Quantum Max Cut on a graph with 7 vertices and 17 edges

On 7 qubits, hᵢⱼ = (1 − SWAPᵢⱼ)/2 projects on a singlet. Bound the top eigenvalue λ of Σ hᵢⱼ over the 17 edges 1–2, 1–3, 1–5, 1–7, 2–3, 2–5, 2–6, 2–7, 3–4, 3–5, 3–7, 4–5, 4–6, 4–7, 5–6, 5–7, 6–7.

Bounds are rounded outwards (lower ones down, upper ones up). Percentages come from the printed bounds, and the share of λ that the matching achieves is rounded down.

Any state's score bounds λ from below. A maximum cut, {1,3,6,7} | {2,4,5}, misses 1–3, 1–7, 2–5, 3–7, 4–5, 6–7, and scores 11/2 as a product state. Singlets on the matching 1–7, 2–6, 3–4 leave 1/4 on the other edges, and score 3 + 14/4 = 6.5.

From above, a star of d edges has Σh ≤ (d+1)/2, so the positive parts of 2⟨h⟩ − 1 form a fractional matching. Its dual, yᵢ + yⱼ ≥ 1 with y = 1/2 on every vertex, gives λ ≤ (17 + 3.5)/2 = 10.25.

Squares of Hermitian operators are nonnegative, and expand by h² = h and {hᵢⱼ, hᵢₖ} = (hᵢⱼ + hᵢₖ − hⱼₖ)/2. Images are under the 4 symmetries generated by (5 7) and (2 3)(4 6).
  (8 − 3(h₁₂ + h₁₃) − 4(h₁₅ + h₁₇))² = 64 − 22.5(h₁₂ + h₁₃) − 28(h₁₅ + h₁₇) − 4.5h₂₃ − 6(h₂₅ + h₂₇ + h₃₅ + h₃₇) − 8h₅₇, weight 11
  (8 − 3(h₁₂ + h₂₅ + h₂₇) − 4(h₂₃ + h₂₆))² = 64 − 18(h₁₂ + h₂₅ + h₂₇) − 22(h₂₃ + h₂₆) − 6(h₁₃ + h₁₆ + h₃₅ + h₃₇ + h₅₆ + h₆₇) − 4.5(h₁₅ + h₁₇ + h₅₇) − 8h₃₆, weight 10, 2 images
  (7 − 3(h₁₅ + h₂₅ + h₃₅ + h₄₅ + h₅₆ + h₅₇))² ≤ 49 − 10.5(h₁₅ + h₂₅ + h₃₅ + h₄₅ + h₅₆ + h₅₇) − 4.5(h₁₂ + h₁₃ + h₁₇ + h₂₃ + h₂₆ + h₂₇ + h₃₄ + h₃₇ + h₄₆ + h₄₇ + h₆₇) (non-edges dropped), weight 15, 2 images
  (2 − (h₂₆ + h₄₆ + h₅₆ + h₆₇))² = 4 − 1.5(h₂₆ + h₄₆ + h₅₆ + h₆₇) − 0.5(h₂₄ + h₂₅ + h₂₇ + h₄₅ + h₄₇ + h₅₇), weight 163, 2 images
  (3 − 2(h₂₅ + h₂₆ + h₅₆))² = 9 − 6(h₂₅ + h₂₆ + h₅₆), weight 2, 4 images
The weighted sum is ≥ 0, with constant 11×64 + 2×10×64 + 2×15×49 + 2×163×4 + 4×2×9 = 4830. Dropping non-edges, each coefficient of −h should reach 623:
  1–2, 1–3: 11×22.5 + 10×18 + 10×6 + 2×15×4.5 = 622.5, short by 0.5 each
  1–5, 1–7: 11×28 + 2×10×4.5 + 15×10.5 + 15×4.5 = 623
  2–3: 11×4.5 + 2×10×22 + 2×15×4.5 = 624.5
  2–5, 2–7, 3–5, 3–7: 11×6 + 10×18 + 10×6 + 15×10.5 + 15×4.5 + 163×0.5 + 2×6 = 624.5
  2–6, 3–4: 10×22 + 2×15×4.5 + 163×1.5 + 2×2×6 = 623.5
  4–5, 4–7, 5–6, 6–7: 10×6 + 15×10.5 + 15×4.5 + 163×0.5 + 163×1.5 + 2×6 = 623
  4–6: 2×15×4.5 + 2×163×1.5 = 624
  5–7: 11×8 + 2×10×4.5 + 2×15×10.5 + 2×163×0.5 = 656
Since h ≤ 1, λ ≤ (4830 + 1)/623 < 7.7545.

Diagonalization certifies 7.30901 ≤ λ ≤ 7.30902. Measured from the lower end, the stars are 40% off and these squares 6.1%. At level k of a hierarchy, a semidefinite program finds the best sum of squares of degree-k polynomials in Paulis or swaps:
  Pauli level 1 (10 moments): λ ≤ 9.0043, 23% off
  swap level 1 (47 moments): λ ≤ 7.5494, 3.3% off
  Pauli level 2 (47 moments): λ ≤ 7.5216, 2.9% off
  swap level 2 (81 moments, 0.3 s): λ ≤ 7.30902, <0.001% off

Uncertified ⟨h⟩ at swap level 1 (in brackets, the top eigenstate), for one edge of each symmetry class: 0.27 (0.18) on 1–2, 0.73 (0.67) on 1–5, 0.71 (0.72) on 2–3, 0.30 (0.37) on 2–5, 0.65 (0.47) on 2–6, 0.46 (0.55) on 4–5, 0.47 (0.28) on 4–6, 0.02 (0.00) on 5–7. The relaxation puts 7.850 on the 21 pairs within {1…7}, where a total spin ≥ 1/2 allows (7 − 1)(7 + 3)/8 = 7.5. That constraint alone gives 7.30902, closing over 99% of the gap. Summed before rounding, the relaxation puts 4.008 on 2–3, 2–5, 2–6, 3–4, 3–5, 4–5, 4–6, 5–6, whose top eigenvalue is ≈ 4.000. That constraint with its symmetry images gains almost nothing.

Total spin 7/2 scores 0. For each lower total spin S, the top eigenvalue, and its bound from swap level 1 with ⟨hS²⟩ = S(S+1)⟨h⟩ imposed:
  S = 5/2, irrep [6,1], dimension 7 − 1 = 6: 3.5; bound 3.501
  S = 3/2, irrep [5,2], dimension 21 − 7 = 14: 6; bound 6.001
  S = 1/2, irrep [4,3], dimension 35 − 21 = 14: x/2 ≈ 7.309, where x² − 27x + 181 = 0; bound 7.310
Only S = 1/2 has a bound reaching λ.

By the printed squares alone, the matching achieves 6.5/7.7545 ≥ 83.8% of λ.